Laser alignment of dimethylketene at 30 GW/cm²

Treat dimethylketene (SMILES CC(C)=C=O) as a rigid rotor with polarizabilities 10.51, 7.43 and 6 Å³ along its principal axes of inertia a, b and c (B3LYP/def2-SVPD), in a linearly polarized, nonresonant laser. With no angular momentum about the polarization, a state is a function of the polarization's direction n = (x, y, z) in that frame. In GHz, with L = −i n×∇ on the unit sphere, rounded rotational constants, a coupling of 0.3163 per Å³·GW/cm² and an isotropic shift dropped,

H = 8.23 L_x² + 3.84 L_y² + 2.71 L_z² − 42.8x² − 13.6y².

Ignoring nuclear spin, bound the ground level E, the distance δ to the lowest level that is odd under n → −n, and the alignment ⟨x²⟩. All claims are about this model, not about experiment.

Bounds, including derived ones, are rounded outwards (lower ones down, upper ones up). Percentages come from the printed numbers.

Write X = x², Y = y² and Z = z², so that X + Y + Z = 1. Since ‖(iL_x − w·yz)ψ‖² ≥ 0, L_x² ≥ w(Z − Y) − w²YZ for any real w, and cyclically for the other axes. The choices w = (−0.294, 2.68, −2.68) give

8.23 L_x² ≥ −2.41962(Z − Y) − 0.71136828YZ,
3.84 L_y² ≥ 10.2912(X − Z) − 27.580416ZX,
2.71 L_z² ≥ −7.2628(Y − X) − 19.464304XY,

so H ≥ U ≈ −25.246X − 18.443Y − 12.711Z − 0.711YZ − 27.58ZX − 19.464XY. A quadratic on a triangle is lowest at a corner, or at a stationary point of an edge or of the inside. The corners give −25.246, −18.443 and −12.711, and the stationary points −27.298 at (0.727, 0, 0.273) and −27.305 at (0.675, 0.325, 0). Hence E ≥ −27.31, where the potential alone gives −42.8.

The table shows what each square is worth, with the other w's optimized again. If the w's add to zero, U is the local energy of the exponential of a quadratic form, as in Barta's method. Slack is the distance to the best upper bound below, −25.2452060, relative to the zero-point energy 17.6.

choice | bound | slack
all three free | −27.31 | 12%
sum zero: (−0.155, 2.74, −2.585) | −27.32 | 12%
without 8.23 L_x² | −27.36 | 12%
without 3.84 L_y² | −32.70 | 42%
without 2.71 L_z² | −30.42 | 29%

Here the third free parameter gains almost nothing over Barta's form.

From above, |x|² has ⟨x²⟩ = 5/7 and energy 6.55·4/3 − 42.8·5/7 − 13.6/7, so E ≤ −23.78, too high by 8.3% of the zero-point energy. To converge, keep the spherical harmonics of one parity up to degree J (Ritz's upper bound), and among the rest replace the potential by −42.8. That lowers H and leaves only degree J + 2 coupled, while higher degrees lie above 2.71(J + 4)(J + 5) − 42.8.

J (even, odd) | E | odd level | δ | time
0, 1 | [−32, −18] | [−25.9, −21.8] | [−8, 11] | 8 ms
2, 3 | [−25.37, −24.91] | [−24.240, −24.178] | [0.67, 1.20] | 9 ms
4, 5 | [−25.2457, −25.2421] | [−24.22809, −24.22782] | [1.0140, 1.0179] | 10 ms
6, 7 | [−25.2452146, −25.2452060] | [−24.22806116, −24.22806077] | [1.01714, 1.01716] | 20 ms

This passes the three squares at J = 2. Without the laser δ would be 6.55, so it is now 0.16 of that. E is concave in the coefficient 42.8 of −x², with slope −⟨x²⟩. It is at least −24.98064 at 42.4 and −25.51076 at 43.2, and at most −25.2452 midway. So (−24.98064 + 25.2452)/0.4 ≤ ⟨x²⟩ ≤ (−25.2452 + 25.51076)/0.4, and the a axis of dimethylketene has 0.6614 ≤ ⟨x²⟩ ≤ 0.6639. The last Ritz state has means (0.663, 0.174, 0.163) for (X, Y, Z), uncertified.

Gaps and ratios use the printed bounds unless stated. Intermediate decimals and uncertified values are each rounded from full precision.